Two electrons in a double well, in one dimension

Two electrons (ħ = m = 1) move in the continuum on the whole line, in the potential v(x) = −3/cosh²(x + 1.25) − 2.5/cosh²(x − 1.25). They have the softened Coulomb repulsion w(r) = 2/√(r² + 0.0625). E is the lowest singlet, and E′ the lowest triplet.

Bounds, including those on v, orbital energies and Onsager's cost, are rounded outwards (lower ones down, upper ones up). Gaps come from the printed numbers.

Cutting the line at ±6 with Neumann conditions can only lower E, and v ≥ −0.001 outside. With one or two electrons out there, their repulsion dropped and the rest bounded as below, the energy is at least −2.167 − 0.001 = −2.168 or −2 × 0.001 = −0.002. So a lower bound for |x| < 6 holds on the whole line, up to −2.168.

Inside the cuts, orbitals 1 to 4 have energies of at least −2.167, −1.708, −0.697, −0.147. Dropping w gives E ≥ −2 × 2.167 = −4.334.

Onsager: w is positive definite, so the two electrons with countercharges 0.5 and 0.4 at −1.25 and 1.25 have energy ≥ 0, self-terms included. In place of their repulsion, v gains 0.5w(|x + 1.25|) + 0.4w(|x − 1.25|), at a cost of ½(2 + 0.5² + 0.4²)w(0) + 0.2w(2.5) ≤ 9.800. The new levels inside the cuts give E ≥ 2 × 0.073 − 9.800 = −9.654, worse than dropping w.

A preliminary trial state gives E ≤ −2.98. Bazley's inequality w ≥ P[P(w + c)⁻¹P]⁻¹P − c holds for any projection P and shift c > 0. If P keeps the orbital products with energy under the cutoff −2.98 + c, all others stay at or above −2.98, and a finite matrix gives the bound. For the orbitals (1,1) alone, ⟨w⟩ ≈ 3.335 would become 1/0.4575 − 0.1 ≈ 2.086 at c = 0.1. The cutoff −2.88 keeps (1,1), (1,2) and (2,2), where 1/(w + 0.1) ≈ [[0.457, −0.201, −0.150], [−0.201, 0.736, 0.250], [−0.150, 0.250, 0.570]]. From unrounded entries and orbital energies, H becomes [[−1.8619, 0.5550, 0.4333], [0.5550, −2.2578, −0.6076], [0.4333, −0.6076, −1.3780]], which gives −2.994. The best trial state's main configurations in the first eight orbitals have these uncertified weights.
orbitals | energy | in that matrix's lowest state | in the best trial state
(1,2) | −2.167 − 1.708 = −3.875 | 0.5496 | 0.5102
(1,1) | −2 × 2.167 = −4.334 | 0.2746 | 0.2508
(2,2) | −2 × 1.708 = −3.416 | 0.1758 | 0.1592
(1,3) | −2.167 − 0.697 = −2.864 | left out | 0.0713
(2,3) | −1.708 − 0.697 = −2.405 | left out | 0.0063
(1,4) | −2.167 − 0.147 = −2.314 | left out | 0.0012
(2,4) | −1.708 − 0.147 = −1.855 | left out | 0.0004
all others | – | under 0.0005 | 0.0006

Rayleigh–Ritz with walls at ±6 gives upper bounds, and gaps are relative to w's effect, 1.35.
c | cutoff | Neumann states | lower | upper | gap | time
0.1 | −2.88 | 3 | −3.00 | −2.74 | 19% | 50 ms
1 | −1.98 | 8 | −2.9847 | −2.9794 | 0.39% | 60 ms
3 | 0.02 | 25 | −2.98397 | −2.98342 | 0.041% | 50 ms
10 | 7.02 | 116 | −2.98379 | −2.98366 | 0.0096% | 80 ms
30 | 27.02 | 354 | −2.983742 | −2.983718 | 0.0018% | 0.24 s
So −2.983742 ≤ E ≤ −2.983718. The trial state has ⟨w⟩ ≈ 0.847 and largest natural occupations 1.205, 0.788, 0.007, under 0.001, with 1.01 and 0.99 electrons nearest to x = −1.25 and 1.25.

The same method encloses the other state.
state | bound without w (inside the cuts) | main orbitals and weight | lower | upper | minus E
lowest triplet | −3.875 | (1,2), 95% | −2.974915 | −2.974891 | [0.008803, 0.008851]

Other repulsions give:
w | E | E′ − E
0.2/√(r² + 0.0625) | [−4.03728, −4.03723] | [0.26209, 0.26215]
0.5/√(r² + 0.0625) | [−3.74306, −3.74299] | [0.11140, 0.11149]
1/√(r² + 0.0625) | [−3.44179, −3.44174] | [0.03893, 0.03900]
3/√(r² + 0.0625) | [−2.57839, −2.57835] | [0.00264, 0.00272]